Driven two-mode Jaynes–Cummings model with a Kerr term: bounds on ⟨σz⟩

A doublet (σz = ±1, σ₊ = σ₋† = |↑⟩⟨↓|) couples to untruncated oscillators a and b. In units of a's quantum,
H = a†a + b†b + 1.5σz + 0.02a†²a² + 0.6(abσ₊ + a†b†σ₋) + (σ₊ + σ₋).
Enclose ⟨σz⟩ in the lowest of the states that H connects to |0,0,↓⟩ (no quanta in a, none in b).

Bounds are rounded outwards (lower ones down, upper ones up), and pivots are rounded down. Widths come from the printed numbers.

abσ₊ annihilates |0,0,↓⟩, and σ₊ and a†b†σ₋ alternately generate |0,0,↓⟩, |0,0,↑⟩, |1,1,↓⟩, |1,1,↑⟩, |2,2,↓⟩, …. In this chain d(n) = ⟨n|H|n⟩ and β(n) = ⟨n−1|H|n⟩², counting sites from 0.
|j,j,↓⟩: d(2j) = j + j − 1.5 + 0.02j(j−1) = 0.02j² + 1.98j − 1.5, β(2j) = 0.36j².
|j,j,↑⟩: d(2j+1) = j + j + 1.5 + 0.02j(j−1) = 0.02j² + 1.98j + 1.5, β(2j+1) = 1.
Thus d = −1.5, 1.5, 0.5, 3.5, 2.54, 5.54, 4.62, 7.62, … and β = 0, 1, 0.36, 1, 1.44, 1, 3.24, 1, ….

The lowest state is a trial state for H + εσz, whose lowest level therefore obeys E(ε) ≤ E(0) + ε⟨σz⟩. So E(0) is needed from above, and E(±ε) from below. The state ψ = (100, −32, 9, −2) has Σψ² = 11109 and Σdψ² = −15000 + 1536 + 40.5 + 14 = −13409.5, and the links subtract 2(3200√1 + 288√0.36 + 18√1) ≥ 6781.6, so ⟨H⟩ ≤ (−13409.5 − 6781.6)/11109 ≤ −1.8175. Its own value of σz, (−10000 + 1024 − 81 + 4)/11109 ≈ −0.815, is no bound.

For ε = 0.05, d(2j) = 0.02j² + 1.98j − 1.55 and d(2j+1) = 0.02j² + 1.98j + 1.55. For any weight q > 0, a link can lower the energy by at most qψ(n)² + (β/q)ψ(n−1)², by a completed square. So H ≥ diag R, with R(n) = d(n) − q(n) − β(n+1)/q(n+1) and q(0) = 0. The weights q(2j) = 2j and q(2j+1) = 4 give
R(2j) = 0.02j² + 1.98j − 1.55 − 2j − 0.25 = 0.02j² − 0.02j − 1.8,
R(2j+1) = 0.02j² + 1.98j + 1.55 − 4 − 0.18(j+1) = 0.02j² + 1.8j − 2.63.
Beyond site 3, R(n) ≥ R(4) = −1.76 ≥ x = −1.859, so there the pivots of H − x, eliminated inwards by p(n) = d(n) − x − β(n+1)/p(n+1), are at least q(n). From q(4) = 4, rounding down:
p(3): 5.409 − 1.44/4 → 5.049
p(2): 2.309 − 1/5.049 → 2.1109
p(1): 3.409 − 0.36/2.1109 → 3.2384
p(0): 0.309 − 1/3.2384 → 0.0002
All are positive, so E(0.05) ≥ −1.859.

For ε = −0.05, d(2j) = 0.02j² + 1.98j − 1.45 and d(2j+1) = 0.02j² + 1.98j + 1.45. The same q gives R(2j) = 0.02j² − 0.02j − 1.7 and R(2j+1) = 0.02j² + 1.8j − 2.73. Beyond site 3, R(n) ≥ R(4) = −1.66 ≥ x = −1.7772, and from q(4) = 4:
p(3): 5.2272 − 1.44/4 → 4.8672
p(2): 2.3272 − 1/4.8672 → 2.1217
p(1): 3.2272 − 0.36/2.1217 → 3.0575
p(0): 0.3272 − 1/3.0575 → 0.0001
So E(−0.05) ≥ −1.7772.

Hence ⟨σz⟩ ≥ (−1.859 + 1.8175)/0.05 = −0.83 and ⟨σz⟩ ≤ (−1.8175 + 1.7772)/0.05 = −0.806. With more digits in the energies:
last site kept | ε | lower | upper | width/range of σz
1 | ±0.1 | −0.99 | −0.64 | 0.18
1 | ±0.01 | −2.41 | 0.77 | 1.6
1 | ±0.001 | −16.7 | 15.1 | 16
3 | ±0.1 | −0.828 | −0.806 | 0.011
3 | ±0.01 | −0.829 | −0.806 | 0.012
3 | ±0.001 | −0.92 | −0.71 | 0.11
7 | ±0.1 | −0.827 | −0.807 | 0.010
7 | ±0.01 | −0.8184 | −0.8164 | 0.0010
7 | ±0.001 | −0.81755 | −0.81735 | 1.0e-4

The curvature −E″(0) ≈ 0.19 adds about 0.19|ε| to the width at small ε, while errors in the energies are divided by |ε|. From the row with last site 7 and ε = ±0.001, −0.81755 ≤ ⟨σz⟩ ≤ −0.81735.